16 spin-polarized electrons on Haldane's sphere at 2l = 30 with softened Coulomb repulsion in the n = 2 level

N = 16 spin-polarized electrons share the 31 orbitals of one Landau level on a sphere, a finite shell with l = 15. That is the value 2l = (9/4) N − 6 of Jain's ν = 4/9 state. With n_m the number of pairs of angular momentum 2l − m (m odd), and Haldane's pseudopotentials V_m as coefficients,
H = 0.3588 n₁ + 0.3156 n₃ + 0.2747 n₅ + 0.2385 n₇ + 0.2137 n₉ + 0.1964 n₁₁ + 0.1838 n₁₃ + 0.1744 n₁₅ + 0.1673 n₁₇ + 0.1617 n₁₉ + 0.1575 n₂₁ + 0.1543 n₂₃ + 0.152 n₂₅ + 0.1504 n₂₇ + 0.1496 n₂₉.
These are the rounded values for 1/√(r² + 1) (in units of e²/εℓ) in the n = 2 Landau level, with r the chord in magnetic lengths ℓ and radius √13. There is no neutralizing background. Bound the ground-state energy E.

Bounds are rounded outwards (lower ones down, upper ones up), and the certificate's constant down. Gaps come from the printed numbers, and the shares of the excess are rounded to sum to 100%.

The 15 numbers n_m ≥ 0 sum to 120. Spread evenly over the pair states they give 28.168, the mean energy of all 3.0×10⁸ states. The occupations 0011111110000000000111111111000 of the L_z orbitals give E ≤ 27.601. An unrestricted determinant (0.4 s) gives E ≤ 27.581. Gaps to the best upper bound are given as shares of the 0.587 gained below that mean.

Minimizing ⟨H⟩ over mean n_m, under conditions that every state obeys, bounds E from below. The rank-k density multipole has the square G_k = 16 + 2 Σ R_k(m) n_m ≥ 0, where the 6j symbol in R_k(m) = 31(−1)^m{15 15 30−m; 15 15 k} makes it a polynomial in x = (30 − m)(31 − m)/480 − 1: R₁ = x, R₂ = (480 x² + x − 160)/319. The 15 holes form h_m = n_m − (1/31) w_m ≥ 0 pairs in a channel of w_m states, so n₁ ≥ 59/31, n₃ ≥ 55/31, n₅ ≥ 51/31 and so on.
With G₁ alone, the minimum 25.289 has n₉ ≈ 99.51 and n₁₁ = 840/41, where R₁ ≈ −0.038, −0.208 and G₁ = 0. Dually, with rounded multipliers, every V_m ≥ 0.2174 + 0.1013 R₁, and Σ R_k n_m ≥ −8, so E ≥ 120·0.2174 − 8·0.1013 ≥ 25.277.
With G₁ and G₂ alone, the minimum 27.178 has n₁ ≈ 8.35, n₇ ≈ 84.12 and n₂₉ ≈ 27.52, where R₂ ≈ 0.494, −0.467, 0.988 and G₁ = G₂ = 0. Dually, again with rounded multipliers, every V_m ≥ 0.2374 + 0.1261 R₁ + 0.0382 R₂, so E ≥ 120·0.2374 − 8·0.1643 ≥ 27.173.
With G₁, …, G₃ alone, the minimum 27.217 has n₁ ≈ 21.67, n₉ ≈ 60.79, n₁₁ ≈ 17.84 and n₂₉ ≈ 19.70, where R₃ ≈ 0.136, 0.051, 0.288, −0.975 and G₁ = G₂ = G₃ = 0.
With G₁, …, G₅ alone, the minimum 27.243 has n₁ ≈ 20.33, n₇ ≈ 8.41, n₉ ≈ 65.33, n₂₃ ≈ 18.20 and n₂₅ ≈ 7.74, where R₅ ≈ −0.378, 0.271, −0.053, 0.151, −0.242 and G₁ = G₂ = G₃ = G₅ = 0.
Each row gives the bound, and the multipole that its minimum violates most, both from unrounded n_m.
conditions | E ≥ | gap | worst multipole | time
G_k, k ≤ 1 | 25.289 | 390% | G₂ = −101 | <1 ms
G_k, k ≤ 2 | 27.178 | 69% | G₇ = −89 | <1 ms
G_k, k ≤ 3 | 27.217 | 62% | G₅ = −55 | <1 ms
G_k, k ≤ 4 | 27.217 | 62% | G₅ = −55 | <1 ms
G_k, k ≤ 5 | 27.243 | 58% | G₆ = −58 | <1 ms
G_k, k ≤ 6 | 27.301 | 48% | G₇ = −55 | 1 ms
G_k, k ≤ 8 | 27.381 | 34% | G₁₁ = −22 | 2 ms
G_k, k ≤ 10 | 27.381 | 34% | G₁₁ = −22 | 3 ms
G_k, k ≤ 12 | 27.385 | 33% | G₁₈ = −13 | 4 ms
G_k, k ≤ 16 | 27.386 | 33% | G₁₈ = −14 | 9 ms
G_k, k ≤ 20 | 27.387 | 33% | all ≥ 0 | 20 ms
all G_k, holes | 27.387 | 33% | all ≥ 0 | 40 ms
Onsager's choice, subtracting the potential's own multipole expansion, gives 27.347 (gap 40%).

A rounded certificate for the full linear program subtracts
0.06412 G₁ + 0.0211 G₂ + 0.00216 G₃ + 0.00269 G₅ + 0.00367 G₆ + 0.00236 G₇ + 0.00071 G₈ + 0.00022 G₁₁ + 0.00019 G₁₂ + 0.00009 G₁₇ + 0.0001 G₁₈ + 0.00001 h₁₇ + 0.00012 h₁₉ + 0.00004 h₂₁
from H, leaving the constant −1.558438 and pair energies ≥ 0.241212. So E ≥ 120·0.241212 − 1.558438 ≥ 27.387. The best trial state's excess of 0.194 over that sits, by unrounded values, in G₁ (30%), G₂ (25%), G₆ (13%), G₇ (9%), G₅ (9%) and G₃ (7%), with the other 7% in smaller terms.

For cubic O, O†O + OO† has no three-body part, so it constrains the n_m too. Its positivity for O = a†a†a† (T1: 41 blocks up to 5×5, 50 ms) gives 27.419 (gap 28%). Adding O = a†a†a (T2: 45 blocks up to 15×15, 0.2 s) gives 27.462 (gap 20%). In all, 27.462 ≤ E ≤ 27.581, with the lower bound from the run with T2, whose own certificate isn't printed.

The mean n_m for m ≤ 19 at each optimum, and the structure factor from all the unrounded n_m (uncertified):
m | x | spread evenly | linear program | + T1, T2 | best trial
1 | 0.81 | 15.23 | 14.52 | 13.72 | 13.27
3 | 0.58 | 14.19 | 7.76 | 8.73 | 10.93
5 | 0.35 | 13.16 | 3.20 | 11.13 | 12.70
7 | 0.15 | 12.13 | 31.83 | 18.51 | 14.51
9 | −0.04 | 11.10 | 10.63 | 13.88 | 13.77
11 | −0.21 | 10.06 | 11.12 | 12.47 | 11.80
13 | −0.36 | 9.03 | 10.61 | 9.20 | 9.31
15 | −0.50 | 8.00 | 9.31 | 6.59 | 7.17
17 | −0.62 | 6.97 | 0.87 | 4.96 | 5.82
19 | −0.73 | 5.94 | 0.74 | 4.21 | 4.96
G_k/16 for k = 1, …, 12, linear program: 0, 0, 0, 2.67, 0, 0, 0, 0, 1.97, 0.63, 0, 0.
+ T1, T2: 0.00, 0.04, 0.31, 1.74, 0.35, 0.25, 0.28, 0.50, 0.71, 0.69, 0.56, 0.53.
Best trial: 0.06, 0.14, 0.39, 1.26, 0.42, 0.42, 0.49, 0.55, 0.58, 0.60, 0.61, 0.62.

Adding ⟨H⟩ ≤ 27.581 and extremizing each quantity proves that every ground state has 6.36 ≤ ⟨n₁⟩ ≤ 17.55, 6.41 ≤ ⟨n₃⟩ ≤ 23.79, 1.56 ≤ ⟨G₄⟩ ≤ 31.54 and G₁ ≤ 1.89. As L(L + 1) = 240 G₁, its angular momentum is L ≤ 20, out of a possible 120.